Weighted clusters for the spin-1 bilinear-biquadratic model on the diamond-decorated simple cubic lattice, J = (1, 1), b = −2

Spins 1 sit on the infinite simple cubic lattice with every bond replaced by a bonded pair of sites, each joined to both its ends. Its 3D cell has seven sites (A, B1 to B6), and B1(0,1,0) is B1 shifted by (0,1,0) cells. Each cell's 15 bonds form two symmetry classes:
class 1, J₁ = 1: A–B1, A–B1(0,1,0), A–B2, A–B2(0,1,0), A–B3, A–B3(−1,0,0), A–B4, A–B4(−1,0,0), A–B5, A–B5(0,0,1), A–B6, A–B6(0,0,1) (making a connected net)
class 2, J₂ = 1: B1–B2, B3–B4, B5–B6 (making dimers)
H = Σ J [Sᵢ·Sⱼ + b (Sᵢ·Sⱼ)²] counts each bond once, with b = −2 and ħ = 1. Bound the ground-state energy per site, e.

Bounds are rounded outwards (lower ones down, upper ones up). Unless stated otherwise, gaps and percentages come from the printed numbers.

Let c₁, c₂ be the means of ⟨S·S⟩ over each class and q₁, q₂ those of ⟨(S·S)²⟩ over each class. Then e = (12/7)c₁ + (3/7)c₂ − (24/7)q₁ − (6/7)q₂. One bond has S·S = −2, −1, 1 at total spin 0, 1, 2, with levels −10, −3, −1. Term by term, e ≥ −(15/7) × 10 > −21.4286.

Any state bounds e from above. These repeat a unit along the given cell vectors, perhaps with commuting or disjoint gates on top, so that interval arithmetic can evaluate them on the infinite lattice.
optimized unit | repeated by | e ≤
seven unentangled spins | (1,0,0) (0,1,0) (0,0,1) | −9 + 10⁻⁶
one 10-site and two 9-site clusters | (1,0,0) (0,2,0) (0,0,2) | −10.0721
one 10-site and two 9-site clusters joined by four 3-site gates | (1,0,0) (0,2,0) (0,0,2) | −10.1986

For Anderson's cluster bound, spread one cell's total couplings, 12 for c₁, 3 for c₂, −24 for q₁ and −6 for q₂, over the matching terms in a cluster, to make an operator W. Averaged over its symmetry copies, ⟨W⟩ = 7e in the ground state, so e ≥ λ/7 for its lowest eigenvalue λ. The weights can be tuned, and other terms added with weights that cancel over equivalent places, since neither changes that average. These are six of 23 clusters tried with tuned weights, each the best trade-off of bound and simplicity in its size range, except V, picked as a weaker contrast:
I, A with three of its twelve neighbours: A, B1, B2, B1(0,1,0)
II, a triangle with two of its eleven neighbours: A, B1, B2, B1(0,1,0), B2(0,1,0)
III, A with six of its twelve neighbours: A, B1, B2, B3, B6, B3(−1,0,0), B6(0,0,1)
IV, B1 with its three neighbours and four further sites: B1, A(0,−1,0), B2, A, B3(0,−1,0), B6(0,−1,0), B3(−1,−1,0), B6(0,−1,1)
V, a class-2 bond with its two neighbours and four further sites: B1, B2, A, A(0,−1,0), B1(0,1,0), B1(0,−1,0), B2(0,1,0), B2(0,−1,0)
VI, B1 with its three neighbours and six further sites: B1, A(0,−1,0), B2, A, B1(0,−1,0), B2(0,−1,0), B3(0,−1,0), B6(0,−1,0), B3(−1,−1,0), B6(0,−1,1)

The table has certified lower bounds on e, with the number of free weights in brackets. The gap is from a row's best bound to the best trial state's energy, relative to 4.4843, that state's depth below the infinite-temperature energy −40/7.
cluster | sites | bonds by class | equal weights | tuned weights | added pair terms | added four-site terms | gap | seconds
I | 4 | 3+1 | −13.6476 | −12.8572 (4) | none free | none free | 59% | <0.1
II | 5 | 4+2 | −11.9817 | none free | none free | none free | 40% | <0.1
III | 7 | 6+1 | −12.8818 | −11.6834 (4) | −11.4406 (6) | −11.4341 (9) | 28% | 0.5
IV | 8 | 8+1 | −12.1399 | −11.4994 (8) | −11.3726 (10) | −11.3721 (14) | 26% | 2
V | 8 | 8+3 | −12.1447 | −11.8077 (4) | none free | −11.8063 (7) | 36% | 0.6
VI | 10 | 10+2 | −11.9254 | −11.1566 (14) | −10.8789 (28) | not run | 15% | 30
On VI, tuned weights close 45% of the gap from −11.9254 and added pair terms 16%. The 7 sites of III beat the 8 of V by 0.3722.

Number the sites of VI from 1 to 10. Each row's terms share its weight evenly.
for | terms | equal weight | mean in a ground state of that W | tuned weight
c₁ | 1–2 | 1.2 | −0.517 | −1.5
c₁ | 1–4 | 1.2 | −0.795 | 3.6
c₁ | 2–3 | 1.2 | −0.517 | −1.6
c₁ | 2–5 | 1.2 | −0.030 | 3.5
c₁ | 2–6 | 1.2 | −0.030 | 3.6
c₁ | 2–7, 2–8, 2–9, 2–10 | 4.8 | −1.056 | 0.9
c₁ | 3–4 | 1.2 | −0.795 | 3.5
c₂ | 1–3 | 1.5 | −0.389 | 4.1
c₂ | 5–6 | 1.5 | −1.931 | −1.1
q₁ | 1–2 | −2.4 | 1.964 | −5.9
q₁ | 1–4 | −2.4 | 2.767 | −0.2
q₁ | 2–3 | −2.4 | 1.964 | −6
q₁ | 2–5 | −2.4 | 1.564 | −1.7
q₁ | 2–6 | −2.4 | 1.564 | −1.6
q₁ | 2–7, 2–8, 2–9, 2–10 | −9.6 | 2.348 | −8.3
q₁ | 3–4 | −2.4 | 2.767 | −0.3
q₂ | 1–3 | −3 | 2.389 | −2.4
q₂ | 5–6 | −3 | 3.931 | −3.6
Equal weights let q₁ be 1.564 on 2–6 but 2.767 on the equivalent 3–4. Tuning gives these two terms the weights −1.6 and −0.30, and both means become 2.142 in a mixture of the tuned W's lowest states. For total Sᶻ = 0, 1, 2, 3, 4, W's lowest levels are −78.1091, −78.0954, −78.0954, −78.0349, −78.0349, and no other sector goes below the least of them. With these rounded weights, interval Cholesky factorization proves W ≥ −78.1092, so e ≥ −11.1585. The table's −11.1566 comes from a separate certificate, with the weights tuned to seven decimals.

That optimum still tells apart operators that the lattice makes equivalent. Added terms equalize the sets (a), (b) and (c) in turn, each the best of up to four tried, using six of the 14 further free weights.
set | added terms | mean just before its turn | weight
(a) | (S·S)² on 1–7, 1–8, 1–9, 1–10 | 1.770 | −5.38
(a) | (S·S)² on 5–7, 5–8, 5–9, 5–10 | 1.799 | 0.77
(a) | (S·S)² on 7–8, 7–10, 8–9, 9–10 | 2.243 | 4.61
(b) | (S·S)² on 1–5 | 1.624 | −0.53
(b) | (S·S)² on 3–6 | 1.632 | −0.76
(b) | (S·S)² on 7–9, 8–10 | 2.581 | 1.29
(c) | S·S on 1–7, 1–8, 1–9, 1–10 | −0.089 | −2.77
(c) | S·S on 5–7, 5–8, 5–9, 5–10 | −0.048 | 0.23
(c) | S·S on 7–8, 7–10, 8–9, 9–10 | 0.193 | 2.54
The 18 earlier weights are now 3.06, 3.49, 5.22, 3.62, 4.72, −10.88, 2.77, 2.64, 0.36, −3.41, 0.07, −0.56, −1.07, −0.1, −19.3, 0.37, −4.42, −1.58. With this rounding, W ≥ −76.7205, so e ≥ −10.9601, a gain of 0.1984. With unrounded weights, the three steps bring 32.5%, 28.4% and 39.1% of the gain. The table's −10.8789 comes from a separate certificate, with all 28 free weights tuned to seven decimals.

The best lower bound is the table's entry for VI with added pair terms, whose certificate isn't printed. So −10.8789 ≤ e ≤ −10.1986, which is 1.1986 to 1.8789 below the unentangled state's −9.
uncertified mean | optimum of cluster VI | best trial state | difference × coefficient in e
c₁ | −0.2825 | −0.1615 | 0.2074
c₂ | −1.2124 | −1.2746 | −0.0267
q₁ | 2.0773 | 1.9159 | 0.5534
q₂ | 3.2115 | 3.2746 | −0.0541
The last column adds up to 0.6800, which differs from cluster VI's gap of 0.6803 owing to rounding.

Retuning cluster IV, without added terms, at other values of b gives these bounds, beside its uncertified means:
b | e ≥ | c₁ | c₂ | q₁ | q₂
−3.5 | −19.2740 | −0.39 | −1.06 | 2.26 | 3.06
−3 | −16.6811 | −0.39 | −1.07 | 2.26 | 3.07
−2.5 | −14.0894 | −0.39 | −1.07 | 2.26 | 3.07
−1.5 | −8.9129 | −0.41 | −1.07 | 2.25 | 3.07
−1 | −6.3349 | −0.44 | −1.03 | 2.24 | 3.03
0 | −1.7768 | −0.98 | −0.24 | 1.93 | 1.02
Used as a trial state at another b, the original ground state has energy e + ((12/7)q₁ + (3/7)q₂)(b + 2), which can't be below that row's bound. Since e ≤ −10.1986, b = 0 gives (12/7)q₁ + (3/7)q₂ ≥ (−1.7768 + 10.1986)/2 ≥ 4.210 and b = −3.5 gives (12/7)q₁ + (3/7)q₂ ≤ (−19.2740 + 10.1986)/(−1.5) ≤ 6.051.